Sharing the kinetic energy among the terms of the potential −10/r + 0.5r² + 0.25r³ + r⁶

In the continuum in three dimensions, H = −∇² + V(r) (ħ = 1, mass ½), with V(r) = −10/r + 0.5r² + 0.25r³ + r⁶. Bound the lowest level E for ℓ = 1, ℓ = 3 and ℓ = 5 by splitting H into four one-term problems. Errors, in brackets, are relative to the kinetic energy.

Bounds are rounded outwards (lower ones down, upper ones up), and the scaled levels ε are rounded down. Errors come from the printed numbers.

Give each term a share x of T = −∇². The lowest level of a sum is at least the sum of the lowest levels, which by scaling are 100ε/x for −10/r, √0.5 √x ε for 0.5r², 0.25^(2/5) x^(3/5) ε for 0.25r³ and x^(3/4) ε for r⁶. Each ε is the level for coefficients of unit size. It depends on λ, where the centrifugal term is (λ² − ¼)/r². For −1/r, ε = −1/(1 + 2λ)². For r², ε = 2 + 2λ. Validated node counts bound ε from below in the other cases. The best shares make ⟨T⟩ equal in the pieces' own ground states. Next, λ²/r² can have its own shares y, so that a piece's kinetic part is proportional to x(−d²/dr² − 1/(4r²)) + yλ²/r², and its own λ is λ√(y/x). The best y make the pieces agree on ⟨1/r²⟩ too. Moments are uncertified, as is a piece's slack, which is its energy in the true state minus its lowest level. Errors are measured from the middle of the true level's interval.

For ℓ = 1, λ = 1.5, and the true level has −4.3098 < E < −4.3097, ⟨T⟩ ≈ 10.6 and ⟨1/r²⟩ ≈ 3.25. With ε = −0.0625, 5, 6.19185 and 8.46549, equal shares give −25.00 + 1.77 + 1.55 + 2.99, or E ≥ −18.7 (136%), and ⟨T⟩ ≈ 100, 3.54, 3.72 and 8.98. Shares 0.7882, 0.031, 0.0208 and 0.16 give −7.929 + 0.622 + 0.348 + 2.142, or E ≥ −4.82 (4.8%), with ⟨T⟩ ≈ 10.1, 10.0, 10.0 and 10.0, and ⟨1/r²⟩ ≈ 3.35, 2.68, 2.58 and 2.39. With both kinds of share:
term | x | y | own λ | ε | level | ⟨1/r²⟩ | share of slack
−10/r | 0.523 | 0.8677 | 1.9321 | −0.0422654 | −8.081 | 3.29 | 53%
0.5r² | 0.05 | 0.0205 | 0.96047 | 3.92093 | 0.620 | 3.29 | 1%
0.25r³ | 0.037 | 0.0129 | 0.88570 | 4.47781 | 0.356 | 3.29 | 1%
r⁶ | 0.39 | 0.0989 | 0.75537 | 5.31241 | 2.622 | 3.29 | 45%
This sums to E ≥ −4.49 (1.7%), so y removes 65% of the error. The radial function r exp(−½(r/b)²) has ⟨H⟩ ≈ 2.5/b² − 7.52253/b + 1.25b² + 1.12838b³ + 39.375b⁶. At b = 0.502 that is 9.920 − 14.985 + 0.315 + 0.143 + 0.630, so E ≤ −3.97 (3.2%). The radial function r exp(−½(r/b)^1.5) has ⟨H⟩ ≈ 1.214834/b² − 5.41573/b + 2.64769b² + 3.61111b³ + 487.901b⁶. At b = 0.337 that is 10.6969 − 16.0704 + 0.3007 + 0.1382 + 0.7147, so E ≤ −4.219 (0.86%).

For ℓ = 3, λ = 3.5, and the true level has 10.7557 < E < 10.7558, ⟨T⟩ ≈ 16.1 and ⟨1/r²⟩ ≈ 1.00. With ε = −0.015625, 9, 12.2734 and 18.9027, equal shares give −6.25 + 3.18 + 3.07 + 6.68, or E ≥ 6.6 (26%), and ⟨T⟩ ≈ 25.0, 6.36, 7.36 and 20.0. Shares 0.312, 0.0394, 0.0358 and 0.6128 give −5.008 + 1.263 + 0.956 + 13.092, or E ≥ 10.30 (2.8%), with ⟨T⟩ ≈ 16.1, 16.0, 16.0 and 16.0, and ⟨1/r²⟩ ≈ 1.15, 1.02, 0.994 and 0.945. With both kinds of share:
term | x | y | own λ | ε | level | ⟨1/r²⟩
−10/r | 0.08 | 0.37 | 7.5270 | −0.00387999 | −4.8500 | 1.00
0.5r² | 0.035 | 0.0406 | 3.7696 | 9.53923 | 1.2619 | 1.00
0.25r³ | 0.037 | 0.0351 | 3.4090 | 11.9829 | 0.9520 | 1.00
r⁶ | 0.848 | 0.5543 | 2.8297 | 15.1145 | 13.3564 | 1.00
This sums to E ≥ 10.720 (0.22%), so y removes 92% of the error. The radial function r³ exp(−½(r/b)^2.3) has ⟨H⟩ ≈ 6.294372/b² − 6.02575/b + 1.61477b² + 1.55381b³ + 55.5878b⁶. At b = 0.626 that is 16.0622 − 9.6258 + 0.6328 + 0.3812 + 3.3452, so E ≤ 10.796 (0.25%).

For ℓ = 5, λ = 5.5, and the true level has 25.2283 < E < 25.2284, ⟨T⟩ ≈ 25.4 and ⟨1/r²⟩ ≈ 0.687. With ε = −1/144, 13, 18.9161 and 31.7192, equal shares give −2.78 + 4.60 + 4.73 + 11.21, or E ≥ 17.7 (30%), and ⟨T⟩ ≈ 11.1, 9.19, 11.3 and 33.6. Shares 0.165, 0.0327, 0.0333 and 0.769 give −4.209 + 1.662 + 1.411 + 26.048, or E ≥ 24.91 (1.3%), with ⟨T⟩ ≈ 25.5, 25.4, 25.4 and 25.4, and ⟨1/r²⟩ ≈ 0.773, 0.711, 0.699 and 0.673. With both kinds of share:
term | x | y | own λ | ε | level | ⟨1/r²⟩
−10/r | 0.032 | 0.189 | 13.367 | −0.00130019 | −4.0631 | 0.685
0.5r² | 0.023 | 0.035 | 6.7847 | 15.5694 | 1.6696 | 0.687
0.25r³ | 0.028 | 0.0345 | 6.1051 | 21.0127 | 1.4124 | 0.687
r⁶ | 0.917 | 0.7415 | 4.9458 | 27.9543 | 26.1954 | 0.687
This sums to E ≥ 25.214 (0.056%), so y removes 95% of the error. The radial function r⁵ exp(−½(r/b)^2.5) has ⟨H⟩ ≈ 11.5508/b² − 5.47542/b + 1.84173b² + 1.84813b³ + 69.8332b⁶. At b = 0.674 that is 25.4268 − 8.1238 + 0.8367 + 0.5659 + 6.5467, so E ≤ 25.253 (0.097%).